SiH₃ torsion in 1,1-difluorodisilane: the A–E splitting

The SiH₃ group of 1,1-difluorodisilane (SMILES F[SiH](F)[SiH3]) turns about its Si–Si bond. In cm⁻¹, on 2π-periodic functions,

H = −3.03 d²/dφ² + V, V = 271(1 − cos 3φ)/2 + 3(1 − cos 6φ)/2.

V was fitted to MP2/def2-TZVP energies along a relaxed scan, and F = 3.03 comes from the reduced moment of inertia; the rounded numbers define H.

H mixes the waves exp(imφ) only within a class of m modulo 3. Let E_A and E_E be the lowest levels for m ≡ 0 and m ≡ 1, and bound δ = E_E − E_A. All claims are about this model, not about experiment.

Bounds, including derived ones, are rounded outwards (lower ones down, upper ones up). Widths, ratios and the difference of two Ritz values come from the printed numbers.

With c = cos 3φ, V = 138.5 − 135.5c − 3c² ≥ 0. The positive function exp(bc) has local energy Hψ/ψ = V + 27.27(bc − b²(1 − c²)). At b = 1.48 that is 78.76779 − 95.1404c + 56.73221c², least at c = 0.839, so by Barta's inequality both levels are at least 38.87.

In plane waves the diagonal is 3.03m² + 137, and m is coupled to m ± 3 by −67.75 and to m ± 6 by −0.75. For E_E keep the 5 waves m = −5, −2, 1, 4, 7, whose diagonal entries are 212.75, 149.12, 140.03, 185.48, 285.47. The lowest eigenvector of this block is about (0.236, 0.584, 0.673, 0.374, 0.107), and gives E_E ≤ 43.17.

Since V ≥ 0 and E_E ≤ 43.2, on the omitted waves H − E_E is at least the diagonal matrix 3.03m² − 43.2, which is 150.72 at m = −8, 259.8 at m = 10, 323.43 at m = −11 and 468.87 at m = 13, and larger beyond. Eliminating them (a Schur complement) therefore takes at most Σₘ H_am H_mb/(3.03m² − 43.2) from the block, as a matrix in a and b. The corners lose 67.75²/150.72 + 0.75²/323.43 = 30.456 at m = −5 and 67.75²/259.8 + 0.75²/468.87 = 17.669 at m = 7; the off-diagonal entries beside them lose 0.337 and 0.196, and the diagonal loses 0.00373 at m = −2 and 0.00217 at m = 4. With 40.76 subtracted from its diagonal, the lowered block has the positive pivots 141.5, 75.60, 37.90, 21.19, 0.35. So E_E ≥ 40.76.

Keeping more waves of least |m| in each class gives:

waves | E_A | E_E | δ | width/final δ | time
1 | ≤ 137.0 | ≤ 140.1 | no bound | – | 1 ms
3 | [7, 54] | [−99, 56] | [−153, 49] | 94000 | 10 ms
5 | [41.34, 42.79] | [40.76, 43.17] | [−2.1, 1.9] | 1900 | 20 ms
7 | [41.931, 41.967] | [41.922, 41.992] | [−0.05, 0.07] | 56 | 30 ms
9 | [41.94064, 41.94107] | [41.9426, 41.9437] | [0.0015, 0.0031] | 0.74 | 50 ms
11 | [41.9407178, 41.9407206] | [41.9428728, 41.9428809] | [0.002152, 0.002164] | 0.0056 | 60 ms
13 | [41.940718197, 41.940718209] | [41.942873964, 41.942874001] | [0.002155755, 0.002155804] | 2.3×10⁻⁵ | 90 ms

With 1 wave the omitted floor, 27.27 at |m| = 3, is not above the rounded upper bound 137, so E_A has no Schur bound. Barta's bound misses E_A by 3.1, or 1400 times δ, and the Schur bound overtakes it with 5 waves. The two levels' brackets separate with 9 waves. The difference of two Ritz values is no bound: with 7 waves it is 0.025. For 1,1-difluorodisilane the splitting is 64.627 to 64.630 MHz, 0.000711 of the free rotor's value 3.03 cm⁻¹.

Changing one thing at a time:

change | waves | E_A | δ | lower end/0.002155755
SiD₃ (F = 1.63) | 17 | [31.160, 31.161] | [1.870×10⁻⁵, 1.871×10⁻⁵] | 0.00867
SiT₃ (F = 1.16) | 19 | [26.428, 26.429] | [6.999×10⁻⁷, 7.000×10⁻⁷] | 0.000325
cos 6φ term dropped | 13 | [41.199, 41.200] | [0.00226246, 0.00226249] | 1.05
coefficient 271 lowered to 230 | 13 | [38.592, 38.593] | [0.005103, 0.005104] | 2.37
coefficient 271 raised to 310 | 15 | [44.899, 44.900] | [0.0009985, 0.0009986] | 0.463

Without the term in cos 6φ H is Mathieu's operator with q = 271/27.27 ≈ 9.93766. The deep-well formula 163.62·√(2/π)·q^(3/4)·exp(−4√q) gives 0.002440, which is 1.08 times the certified 0.00226246.

Gaps and ratios use the printed bounds unless stated. Intermediate decimals and uncertified values are each rounded from full precision. The final splitting is the row with 13 waves.